Bounds on ground-state correlations in the extended Hubbard model on the triangular lattice at n = 1

Spin-½ electrons move on an infinite two-dimensional lattice. The bond vectors, in the lattice basis, are (1,0), (0,1), (1,1). Each site has six bonds.

  H = Σ_bonds [−t T_ij + V q_i q_j] + Σ_sites (U/2) q_i²,

with T_ij = Σ_σ (c†_iσ c_jσ + h.c.) and q_i = n_i − 1. Here t = 1, V = −0.5 and U = 6. There is n = 1 electron per site, and e is the ground-state energy per site. What can be proved about ⟨q(00)²⟩ and ⟨S(00)·S(01)⟩, with S_i the spin at i, and about other local means, in any ground state averaged over the translations and point symmetries of H? Sites are named by position, so 10 is the site at (1,0).

Bounds and proved ranges are rounded outwards (lower ends down, upper ends up), and a tiny safety margin can shift even round values. Percentages and ratios come from the printed numbers.

Averaging also over spin rotations changes none of the means bounded here. The state's expectation values (moments) have the given density, and obey four more kinds of constraint. Minimizing and maximizing a mean over all symmetric moments that do so is a semidefinite program, whose dual certifies the range.

Positivity: ⟨O†O⟩ ≥ 0 for every O on one bond, and for all linear combinations of the following. Operators are taken from windows: those of radius 0 to 3, counted in bonds, around the sites 00 01 10 11 hold 4, 14, 30 and 52 sites. The largest supplies c_i; b_i. That of radius 0 supplies S_i; {n_i, n_i²}; c_i c_i; c†_i c_j; c_i c_j; q_i c_j; S_i c_j; c†_i c_j c_j; S_i S_j; S_i c_l; q_i c_l; S_i b_j. Here a pair i, j is a bond; l is two bonds from i; b_iσ = (2n_i,−σ − 1)c_iσ. Adjoints and all spin components are included. Positivity is also imposed for all O on the sites 00 01 10 11. These involve 694 moments and give e ≥ −1.005.

Energy: a ground state lies below every trial state. Uncorrelated sites, filled at random so as to minimize just the on-site terms, have energy 0. A Hartree–Fock state in a tripled cell (local spins up to 0.42, hardly any net spin) gives e ≤ −0.609. Separate strips holding 5/6 of the bonds, in matrix-product states of bond dimension 120, give e ≤ −0.618. So the moments' energy is held below −0.618.

Stationarity: ⟨[H, O]⟩ = 0 for every number-conserving O. A search among O of low degree gave no independent equations with no new moments.

Stability: the state is a ground state of H − μN for some chemical potential μ, so ⟨O†[H − μN, O]⟩ ≥ 0. This is imposed for linear combinations of one-site operators from the window of radius 0. Since μ is unknown, they have to conserve N. For Hermitian O it is the sum rule ⟨[O, [H, O]]⟩ ≥ 0:
  O = q(00) gives 6⟨T(00,01)⟩ ≥ 0.

The table has the proved ranges as constraints are added, and then as some are weakened again.
constraints | ⟨q(00)²⟩ | ⟨S(00)·S(01)⟩ | seconds
single bonds and energy | 0.002 to 0.844 | −0.748 to 0.148 | 0.1
positivity and energy | 0.038 to 0.514 | −0.238 to 0.112 | 12
+ stationarity | 0.038 to 0.514 | −0.238 to 0.112 | 13
+ stability | 0.038 to 0.514 | −0.238 to 0.112 | 13
all four, with the mean-field ceiling −0.609 | 0.036 to 0.518 | −0.238 to 0.115 | 14
no energy ceiling | 0.000 to 1.000 | −0.251 to 0.250 | 10
no energy ceiling and no stability | 0.000 to 1.000 | −0.251 to 0.250 | 8
For ⟨q(00)²⟩, stationarity leaves the range as it is. With no ceiling it is 2.1 times as wide. For ⟨S(00)·S(01)⟩, stationarity leaves the range as it is. With no ceiling it is 1.4 times as wide.

With all constraints, and P_ij = c†_i↑ c†_i↓ c_j↓ c_j↑ + h.c., the proved ranges are these, beside uncertified values.
mean | bonds apart | proved range | best trial state | mean field
⟨q(00)²⟩ | 0 | 0.038 to 0.514 | 0.176 | 0.148
⟨T(00,01)⟩ | 1 | 0.246 to 0.673 | 0.394 | 0.363
⟨T(01,10)⟩ | 2 | −0.398 to 0.276 | −0.074 | 0.000
⟨S(00)·S(01)⟩ | 1 | −0.238 to 0.112 | −0.100 | −0.099
⟨S(01)·S(10)⟩ | 2 | −0.564 to 0.233 | 0.017 | 0.176
⟨q(00) q(01)⟩ | 1 | −0.118 to 0.235 | −0.022 | −0.023
⟨q(01) q(10)⟩ | 2 | −0.236 to 0.285 | −0.004 | −0.001
⟨P(00,01)⟩ | 1 | −0.048 to 0.144 | 0.019 | 0.021

The sign of the spin correlation is left open for ⟨S(00)·S(01)⟩ and ⟨S(01)·S(10)⟩. The ranges exclude none of the mean-field values. The energy itself is known to 63% of the 0.618 gained over the uncorrelated sites: −1.005 ≤ e ≤ −0.618.